Vibrational levels v = 0 to 6 of ¹⁰⁷Ag²⁷Al

The ¹Σ⁺ state of ¹⁰⁷Ag²⁷Al, not rotating, is modelled in cm⁻¹ on the whole line by

H = −1.127 d²/dx² + V, V = 13860y² − 200y³ + 1800y⁴ − 700y⁵, y = 1 − e⁻ˣ < 1.

Here x = 1.2(r − 2.497) for a bond length r in Å, and the reduced mass 21.544 u gives the kinetic coefficient K = 1.127. V was fitted to CCSD(T)/def2-TZVPP energies from 2.23 to 2.96 Å (rms error 2 cm⁻¹ about its unrounded minimum) and made to keep a single well outside that range; the rounded numbers define H.

Enclose the eigenvalues E₀ < … < E₆. Could a single Morse curve have these 7 levels? All claims are about this model, not about experiment.

Bounds, including derived ones and any figure marked "at least", are rounded outwards (lower ones down, upper ones up). Unless stated otherwise, widths and differences come from the printed numbers.

A lower bound on E₆ from a trial function needs one on E₇ first. The Morse curve M = 14100(y − 0.0006)² − 10 lies under V, since V − M ≈ 9.995 + 16.92y − 240y² − 200y³ + 1800y⁴ − 700y⁵ is never negative for y ≤ 1 (Sturm's theorem). Its levels, 251.9654(v + ½) − 1.127(v + ½)² − 10, are lower bounds by the min–max principle: E₀ ≥ 115.7, E₁ ≥ 365.4, E₂ ≥ 612.8, E₃ ≥ 858.0, E₄ ≥ 1101.0, E₅ ≥ 1341.7, E₆ ≥ 1580.1 and E₇ ≥ 1816.3.

As trial functions take φ_v = exp(−(111.03 − v)x − 111.6e⁻ˣ) L_v^(222.06 − 2v)(223.2e⁻ˣ), with L a Laguerre polynomial. They are the eigenfunctions of a Morse curve close to 14036(y − 0.000627)², and their mean energies ε and variances σ² are rational. Kato's inequalities, ε − σ²/(β − ε) ≤ E_v ≤ ε + σ²/(ε − α) for E_(v−1) ≤ α < ε < β ≤ E_(v+1), pass each level's best bound so far to its neighbour. Going down, the first step is 1584.85776 − 15.989/(1816.3 − 1584.85776) for E₆. Going up from E₀ ≤ 124.8092, the first step is 372.89748 + 3.1507/248.08828 for E₁.

v | ε | σ² | lower | upper
0 | 124.80911 | 1.605 | 124.8026 | 124.8092
1 | 372.89748 | 3.1507 | 372.8846 | 372.9102
2 | 619.10101 | 4.1050 | 619.0842 | 619.1177
3 | 863.40910 | 4.5491 | 863.3903 | 863.4278
4 | 1105.81137 | 5.4326 | 1105.7887 | 1105.8338
5 | 1346.29759 | 8.4609 | 1346.2621 | 1346.3328
6 | 1584.85776 | 15.989 | 1584.7886 | 1584.9248

Lehmann's method uses all functions at once: if (H − λ)(H − 1816.3) is negative on a j-dimensional space, at least j levels lie between λ and 1816.3, and as at most 7 lie below that, E_(7−j) > λ. Take exp(−(105.03 + k)x − 111.6e⁻ˣ) for k = 0, …, N − 1, which span φ₀ to φ₆ at N = 7. With Ritz values from above, the widths for some of the levels, in parts per million of the fundamental (248.1 cm⁻¹), are as follows. The first row is the table above, and the others are taken before rounding. Only the first row's time includes optimizing the exponents.

functions | E₀ | E₁ | E₃ | E₄ | E₅ | E₆ | time
one each | 27 | 100 | 150 | 180 | 280 | 550 | 600 ms
N = 7 | 0.0010 | 0.055 | 7.5 | 21 | 62 | 260 | 8 ms
N = 11 | <0.001 | <0.001 | <0.001 | 0.0015 | 0.015 | 1.6 | 10 ms
N = 15 | <0.001 | <0.001 | <0.001 | <0.001 | <0.001 | <0.001 | 20 ms

Combining the same 7 functions divides the width by 27000 for E₀, and by 2.1 for E₆. For v = 3, ε is provably below E_v (by 0.00081), so the mean alone would have been a false upper bound. The best of these enclosures for ¹⁰⁷Ag²⁷Al, rounded outwards, are:

v | E_v | E_v − 2E_(v−1) + E_(v−2)
0 | [124.80437, 124.80438] | –
1 | [372.89439, 372.89440] | –
2 | [619.10039, 619.10040] | [−1.88404, −1.88400]
3 | [863.40991, 863.40992] | [−1.89650, −1.89646]
4 | [1105.81086, 1105.81087] | [−1.90859, −1.90855]
5 | [1346.29152, 1346.29153] | [−1.92031, −1.92027]
6 | [1584.84054, 1584.84055] | [−1.93166, −1.93162]

A Morse spectrum has equal second differences, so these levels are not one. Extrapolating it from the lowest three gives 15E₂ − 24E₁ + 10E₀ for v = 6. That lies in [1585.08395, 1585.08444], and is too high by at least 0.24 cm⁻¹.

Gaps and ratios use the printed bounds unless stated. Intermediate decimals and uncertified values are each rounded from full precision.